Conserved strings in an Ising model with transverse fields on some sites on a triangle with a tail

Each site has a spin ½ with Pauli matrices X, Y, Z, and a string is a product of these. Find the lowest eigenvalue E₀, and the next, of
  (a) H = 3Z₁Z₂ + Z₁Z₃ + 2Z₂Z₃ + Z₃Z₄ − 3X₂
  (b) H = −2Z₁Z₂ − 2Z₁Z₃ − 2Z₂Z₃ − 2Z₃Z₄ − 3X₁
  (c) H = −Z₁Z₂ − Z₁Z₃ − Z₂Z₃ − Z₃Z₄ − 4X₄
  (d) H = −4Z₁Z₂ − 4Z₁Z₃ − 4Z₂Z₃ − 4Z₃Z₄ − X₃

Lower bounds are rounded down. Percentages come from the rounded numbers as printed.

(a) A sum Σ aP of mutually anticommuting strings squares to Σ a², so it is at least −√(Σ a²). Splitting the terms into such groups,
  −3X₂ + 3Z₁Z₂ ≥ −√(9 + 9) = −3√2
  Z₁Z₃ + 2Z₂Z₃ + Z₃Z₄ ≥ −4 (term by term)
and E₀ ≥ −4 − 3√2 ≥ −8.2427.

The independent strings q₁ = Z₁Z₃ and q₂ = Z₃Z₄ commute with each other and with every term, so each can be set to ±1. Since Z₂Z₃ = q₁·Z₁Z₂, Z₁Z₃ = q₁, Z₃Z₄ = q₂,
  H = q₁ + q₂ + (3 + 2q₁)Z₁Z₂ − 3X₂.
Here Z₁Z₂ and X₂ anticommute. In a sector their sum is traceless, and gives a square root with either sign.

Each row is a sector. Its lowest level is the constant, if any, minus the length of each vector of coefficients.
q₁ q₂ | constant | coefficients of Z₁Z₂, X₂ | lowest level
+ + | 2 | (5, −3) | 2 − √34 ≈ −3.831
+ − | 0 | (5, −3) | −√34 ≈ −5.831
− + | 0 | (1, −3) | −√10 ≈ −3.162
− − | −2 | (1, −3) | −2 − √10 ≈ −5.162

Each choice of the q's and of the roots' signs holds two states. So E₀ = −√34 ≈ −5.8310, with two states. The next level is −2 − √10, and the gap is −2 − √10 + √34 ≈ 0.6687. The first bound was 41% too low.

(b) Grouping the terms,
  −3X₁ − 2Z₁Z₂ ≥ −√(9 + 4) = −√13
  −2Z₁Z₃ − 2Z₂Z₃ − 2Z₃Z₄ ≥ −6 (term by term)
and E₀ ≥ −6 − √13 ≥ −9.6056.

The independent strings q₁ = Z₂Z₃ and q₂ = Z₃Z₄ commute with each other and with every term, so each can be set to ±1. Since Z₁Z₃ = q₁·Z₁Z₂, Z₂Z₃ = q₁, Z₃Z₄ = q₂,
  H = −2q₁ − 2q₂ + (−2 − 2q₁)Z₁Z₂ − 3X₁.
Here Z₁Z₂ and X₁ anticommute. In a sector their sum is traceless, and gives a square root with either sign.

q₁ q₂ | constant | coefficients of Z₁Z₂, X₁ | lowest level
+ + | −4 | (−4, −3) | −9
+ − | 0 | (−4, −3) | −5
− + | 0 | (0, −3) | −3
− − | 4 | (0, −3) | 1

Each choice of the q's and of the roots' signs holds two states. So E₀ = −9, with two states. The next level is −5, and the gap is 4. The first bound was 6.7% too low.

(c) Grouping the terms,
  −4X₄ − Z₃Z₄ ≥ −√(16 + 1) = −√17
  −Z₁Z₂ − Z₁Z₃ − Z₂Z₃ ≥ −3 (term by term)
and E₀ ≥ −3 − √17 ≥ −7.1232.

The independent strings q₁ = Z₁Z₂ and q₂ = Z₁Z₃ commute with each other and with every term, so each can be set to ±1. Since Z₁Z₂ = q₁, Z₁Z₃ = q₂, Z₂Z₃ = q₁q₂,
  H = −q₁ − q₂ − q₁q₂ − Z₃Z₄ − 4X₄.
Here Z₃Z₄ and X₄ anticommute. In a sector their sum is traceless, and gives a square root with either sign.

q₁ q₂ | constant | coefficients of Z₃Z₄, X₄ | lowest level
+ + | −3 | (−1, −4) | −3 − √17 ≈ −7.123
+ − | 1 | (−1, −4) | 1 − √17 ≈ −3.123
− + | 1 | (−1, −4) | 1 − √17 ≈ −3.123
− − | 1 | (−1, −4) | 1 − √17 ≈ −3.123

Each choice of the q's and of the roots' signs holds two states. So E₀ = −3 − √17 ≈ −7.1231, with two states. The next level is 1 − √17, and the gap is 4. The first bound was already exact.

(d) Grouping the terms,
  −X₃ − 4Z₁Z₃ ≥ −√(1 + 16) = −√17
  −4Z₁Z₂ − 4Z₂Z₃ − 4Z₃Z₄ ≥ −12 (term by term)
and E₀ ≥ −12 − √17 ≥ −16.1232.

The independent strings q₁ = Z₁Z₂ and q₂ = Z₁Z₄ commute with each other and with every term, so each can be set to ±1. Since Z₂Z₃ = q₁·Z₁Z₃, Z₃Z₄ = q₂·Z₁Z₃, Z₁Z₂ = q₁,
  H = −4q₁ + (−4 − 4q₁ − 4q₂)Z₁Z₃ − X₃.
Here Z₁Z₃ and X₃ anticommute. In a sector their sum is traceless, and gives a square root with either sign.

q₁ q₂ | constant | coefficients of Z₁Z₃, X₃ | lowest level
+ + | −4 | (−12, −1) | −4 − √145 ≈ −16.042
+ − | −4 | (−4, −1) | −4 − √17 ≈ −8.123
− + | 4 | (−4, −1) | 4 − √17 ≈ −0.123
− − | 4 | (4, −1) | 4 − √17 ≈ −0.123

Each choice of the q's and of the roots' signs holds two states. So E₀ = −4 − √145 ≈ −16.0416, with two states. The next level is −4 − √17, and the gap is −√17 + √145 ≈ 7.9185. The first bound was 0.51% too low.